Charge transfer with six strictly correlated electrons on 9 sites of a simple cubic lattice

A finite lattice model has six electrons, at most two per site. The sites are A (0,0,0), B (1,0,0), C (1,1,0), D (5,1,0), E (6,1,0), F (5,0,1), G (3,1,1), H (5,1,1), J (5,2,1). The softened Coulomb pair energy 500/√(r² + 4) is rounded to w = 224, 204, 189, 177, 167, 158, 134, 129, 112, 109, 107, 100, 93, 91, 90, 86, 78 at squared distances r² = 1, 2, 3, 4, 5, 6, 10, 11, 16, 17, 18, 21, 25, 26, 27, 30, 37. A pair on one site has w = 250. For 0 ≤ x ≤ 1 the mean occupations are ρ = A x, B 0.2 + x, C 0.6, D 1.1 − x, E 0.5, F 0.8, G 1.3 − x, H 0.8, J 0.7. A plan is a mixture of configurations (lists of occupied sites) with these means, and V(x) is the least mean repulsion of any plan.

The pair energies are
    A   B   C   D   E   F   G   H   J
A 250 224 204  91  78  91 129  90  86
B     250 224 109  91 109 158 107 100
C         250 112  93 107 167 109 107
D             250 224 204 167 224 204
E                 250 189 134 204 189
F                     250 167 224 177
G                         250 177 167
H                             250 224
J                                 250

Lower bounds. For a potential u on the sites, let c be the least of repulsion minus summed u over the 1554 configurations. Averaging over a plan gives V(x) ≥ c + Σ u_i ρ_i(x), a line of slope u_A + u_B − u_D − u_G. Each u below is optimal at the stated x, and a configuration that attains c is in brackets.
1. At x = 0, u = (0, 106, 125, 477, 370, 426, 424, 499, 405) has c = 2375 − 2194 = 181 (ADEGGH) and Σuρ = 2380.6 − 795x, so V ≥ 2561.6 − 795x.
2. At x = 1, u = (39, 132, 94, 85, 0, 79, 119, 119, 39) has c = 2187 − 506 = 1681 (ABBDFJ) and Σuρ = 516.7 − 33x, so V ≥ 2197.7 − 33x.
3. Lines 1 and 2 cross at x ≈ 0.48, where u = (0, 96, 93, 306, 206, 280, 267, 332, 249) has c = 2183 − 1198 = 985 (ABDFGJ) and Σuρ = 1525.6 − 477x, so V ≥ 2510.6 − 477x.
4. Lines 1 and 3 cross at x ≈ 0.16, where u = (0, 98, 117, 346, 239, 311, 301, 368, 274) has c = 2263 − 1443 = 820 (ACDFGH) and Σuρ = 1716.2 − 549x, so V ≥ 2536.2 − 549x.
5. Lines 2 and 3 cross at x ≈ 0.70, where u = (0, 95, 90, 158, 64, 146, 130, 198, 119) has c = 2274 − 739 = 1535 (ABCDHH) and Σuρ = 806.3 − 193x, so V ≥ 2341.3 − 193x.
6. Lines 1 and 4 cross at x ≈ 0.10, where u = (0, 106, 125, 354, 247, 319, 317, 376, 282) has c = 2375 − 1611 = 764 (ADEGGH) and Σuρ = 1774.6 − 565x, so V ≥ 2538.6 − 565x.
7. Lines 3 and 4 cross at x ≈ 0.36, where u = (0, 96, 115, 331, 228, 302, 292, 357, 274) has c = 2263 − 1397 = 866 (ACDFGH) and Σuρ = 1664.9 − 527x, so V ≥ 2530.9 − 527x.
8. Lines 3 and 5 cross at x ≈ 0.60, where u = (0, 95, 90, 300, 206, 276, 260, 328, 249) has c = 2183 − 1180 = 1003 (ABDFGJ) and Σuρ = 1501.5 − 465x, so V ≥ 2504.5 − 465x.
9. Lines 2 and 5 cross at x ≈ 0.90, where u = (0, 95, 89, 158, 66, 147, 121, 192, 112) has c = 2229 − 681 = 1548 (ABCDFH) and Σuρ = 786.1 − 184x, so V ≥ 2334.1 − 184x.
10. Lines 4 and 7 cross at x ≈ 0.24, where u = (0, 98, 117, 338, 231, 303, 301, 360, 274) has c = 2263 − 1419 = 844 (ACDFGH) and Σuρ = 1690.6 − 541x, so V ≥ 2534.6 − 541x.
11. Lines 3 and 7 cross at x ≈ 0.41, where u = (0, 96, 93, 309, 206, 280, 270, 335, 252) has c = 2183 − 1207 = 976 (ABDFGJ) and Σuρ = 1537.3 − 483x, so V ≥ 2513.3 − 483x.
12. Lines 3 and 8 cross at x ≈ 0.51, where u = (0, 96, 91, 301, 206, 277, 262, 329, 249) has c = 2183 − 1185 = 998 (ABDFGJ) and Σuρ = 1507.6 − 467x, so V ≥ 2505.6 − 467x.
13. Lines 2 and 9 cross at x ≈ 0.90, where u = (39, 132, 94, 90, 0, 79, 124, 124, 44) has c = 2187 − 516 = 1671 (ABBDFJ) and Σuρ = 536.2 − 43x, so V ≥ 2207.2 − 43x.
14. Lines 7 and 10 cross at x ≈ 0.26, where u = (0, 96, 115, 333, 228, 300, 294, 357, 274) has c = 2263 − 1399 = 864 (ACDFGH) and Σuρ = 1668.1 − 531x, so V ≥ 2532.1 − 531x.

Upper bounds. At both ends, and wherever the highest line changes, a plan attains it:
x = 0: 0.4 CDFGHJ + 0.2 DEFGGJ + 0.1 BDDFGJ + 0.1 BDEGGH + 0.1 CDEFGH + 0.1 CDEGHH costs 0.4·2537 + 0.2·2707 + 0.1·2496 + 0.1·2481 + 0.1·2502 + 0.1·2575 = 2561.6.
Lines 1 and 6, x = 23/230 = 0.1: 0.5 CDFGHJ + 0.2 BDEFGJ + 0.1 ADEGGH + 0.1 BDEGGH + 0.1 CDEFGH costs 0.5·2537 + 0.2·2389 + 0.1·2375 + 0.1·2481 + 0.1·2502 = 2482.1.
Lines 6 and 4, x = 2.4/16 = 0.15: 0.4 CDFGHJ + 0.15 BDEFGJ + 0.1 ADEGGH + 0.1 BCEGHH + 0.1 BDDFGJ + 0.05 AEFGGH + 0.05 CDEFGH + 0.05 CDEFGJ costs 0.4·2537 + 0.15·2389 + 0.1·2375 + 0.1·2311 + 0.1·2496 + 0.05·2340 + 0.05·2502 + 0.05·2408 = 2453.85.
Lines 4 and 10, x = 1.6/8 = 0.2: 0.3 CDFGHJ + 0.2 BDEFGJ + 0.1 ACDGHH + 0.1 AEFGGH + 0.1 BCEGHH + 0.1 BDDFGJ + 0.1 CDEFGJ costs 0.3·2537 + 0.2·2389 + 0.1·2320 + 0.1·2340 + 0.1·2311 + 0.1·2496 + 0.1·2408 = 2426.4.
Lines 10 and 14, x = 2.5/10 = 0.25: 0.35 BDEFGJ + 0.3 CDFGHJ + 0.1 ACDFGH + 0.1 ACDGHH + 0.1 BCEGHH + 0.05 AEFGGJ costs 0.35·2389 + 0.3·2537 + 0.1·2263 + 0.1·2320 + 0.1·2311 + 0.05·2254 = 2399.35.
Lines 14 and 7, x = 1.2/4 = 0.3: 0.3 BDEFGJ + 0.2 BCEGHH + 0.2 CDFGHJ + 0.1 ACDFGH + 0.1 ACDFGJ + 0.1 ADFGHJ costs 0.3·2389 + 0.2·2311 + 0.2·2537 + 0.1·2263 + 0.1·2180 + 0.1·2422 = 2372.8.
Lines 7 and 11, x = 17.6/44 = 0.4: 0.2 BCDFHJ + 0.2 BCEGHH + 0.2 BDEFGJ + 0.1 ACDFGH + 0.1 ACDFGJ + 0.1 ADFGHJ + 0.1 AEFGGJ costs 0.2·2341 + 0.2·2311 + 0.2·2389 + 0.1·2263 + 0.1·2180 + 0.1·2422 + 0.1·2254 = 2320.1.
Lines 11 and 3, x = 2.7/6 = 0.45: 0.3 BCDFHJ + 0.15 AEFGGJ + 0.15 BDEFGJ + 0.1 ABDFGJ + 0.1 ACDFGH + 0.1 ACEGHH + 0.1 BCEGHH costs 0.3·2341 + 0.15·2254 + 0.15·2389 + 0.1·2183 + 0.1·2263 + 0.1·2215 + 0.1·2311 = 2295.95.
Lines 3 and 12, x = 5/10 = 0.5: 0.3 BCDFHJ + 0.2 ABDFGJ + 0.1 ACEFGH + 0.1 ACEGHH + 0.1 AEFGGJ + 0.1 BCEGHH + 0.1 BDEFGJ costs 0.3·2341 + 0.2·2183 + 0.1·2163 + 0.1·2215 + 0.1·2254 + 0.1·2311 + 0.1·2389 = 2272.1.
Lines 12 and 8, x = 1.1/2 = 0.55: 0.3 BCDFHJ + 0.2 ABDFGJ + 0.1 ABEGHH + 0.1 ACEFGH + 0.1 ACEGHH + 0.1 BCEFGJ + 0.05 AEFGGJ + 0.05 BDEFGJ costs 0.3·2341 + 0.2·2183 + 0.1·2220 + 0.1·2163 + 0.1·2215 + 0.1·2179 + 0.05·2254 + 0.05·2389 = 2248.75.
Lines 8 and 5, x = 163.2/272 = 0.6: 0.3 BCDFHJ + 0.2 ABDFGJ + 0.1 ABEFGJ + 0.1 ABEGHH + 0.1 ACEFGH + 0.1 ACEGHH + 0.1 BCEFGJ costs 0.3·2341 + 0.2·2183 + 0.1·2089 + 0.1·2220 + 0.1·2163 + 0.1·2215 + 0.1·2179 = 2225.5.
Lines 5 and 9, x = 7.2/9 = 0.8: 0.4 ABEFGJ + 0.2 ABCDHH + 0.1 ABCFHJ + 0.1 ACEFGH + 0.1 BBCFHJ + 0.1 BCDFHJ costs 0.4·2089 + 0.2·2274 + 0.1·2183 + 0.1·2163 + 0.1·2278 + 0.1·2341 = 2186.9.
Lines 9 and 13, x = 126.9/141 = 0.9: 0.4 ABEFGJ + 0.3 ABCFHJ + 0.1 ABCDFH + 0.1 ABCDHH + 0.1 BBCEHH costs 0.4·2089 + 0.3·2183 + 0.1·2229 + 0.1·2274 + 0.1·2277 = 2168.5.
Lines 13 and 2, x = 9.5/10 = 0.95: 0.35 ABCFHJ + 0.3 ABEFGJ + 0.1 ABCDFH + 0.1 ABCEHH + 0.05 ABBDFJ + 0.05 ABBEGH + 0.05 BBCEHH costs 0.35·2183 + 0.3·2089 + 0.1·2229 + 0.1·2184 + 0.05·2187 + 0.05·2222 + 0.05·2277 = 2166.35.
x = 1: 0.4 ABCFHJ + 0.2 ABEFGJ + 0.1 ABBDFJ + 0.1 ABBEGH + 0.1 ABCEFH + 0.1 ABCEHH costs 0.4·2183 + 0.2·2089 + 0.1·2187 + 0.1·2222 + 0.1·2144 + 0.1·2184 = 2164.7.
Mixing neighbouring plans attains it in between, so V is exact throughout. Its greatest sag below its end-to-end chord is 97.96, and relative to that the largest gap was 103% with 2 lines, 31% with 3 or 4, 2.6% with 5 or 6, 1.1% with 7, 0.90% with 8, 0.48% with 9 to 12 and 0.15% with 13.

At a kink two potentials are optimal, so their difference stops a combination of counts n from fluctuating:
x | slope | in every optimal plan
0.1 | −795 → −565 | 123n(ABC) + 16n(FG) = 155
0.15 | −565 → −549 | n(A) − n(G) = −1
0.2 | −549 → −541 | n(DEFH) = 3
0.25 | −541 → −531 | 3n(AJ) + n(BC) − 2n(D) − 4n(G) = −2, and also n(ABCJ) = 2
0.3 | −531 → −527 | n(F) − n(DG) = −1
0.4 | −527 → −483 | n(AB) = 1
0.45 | −483 → −477 | n(DGHJ) = 3
0.5 | −477 → −467 | 5n(DG) + 3n(FH) + 2n(C) = 13, and also n(CDG) = 2
0.55 | −467 → −465 | n(AEJ) − n(G) = 1
0.6 | −465 → −193 | 65n(ABC) − 6n(DE) = 124
0.8 | −193 → −184 | 2n(E) + n(F) − n(C) − 6n(H) − 7n(J) − 9n(G) = −13, and also n(GHJ) = 2
0.9 | −184 → −43 | 107n(A) + 105n(B) + 73n(C) + 71n(G) + 2n(E) = 285, and also n(AB) = 2
0.95 | −43 → −33 | n(DGHJ) = 2
For any bias b between −465 and −193, V(x) − bx is least at x = 0.6.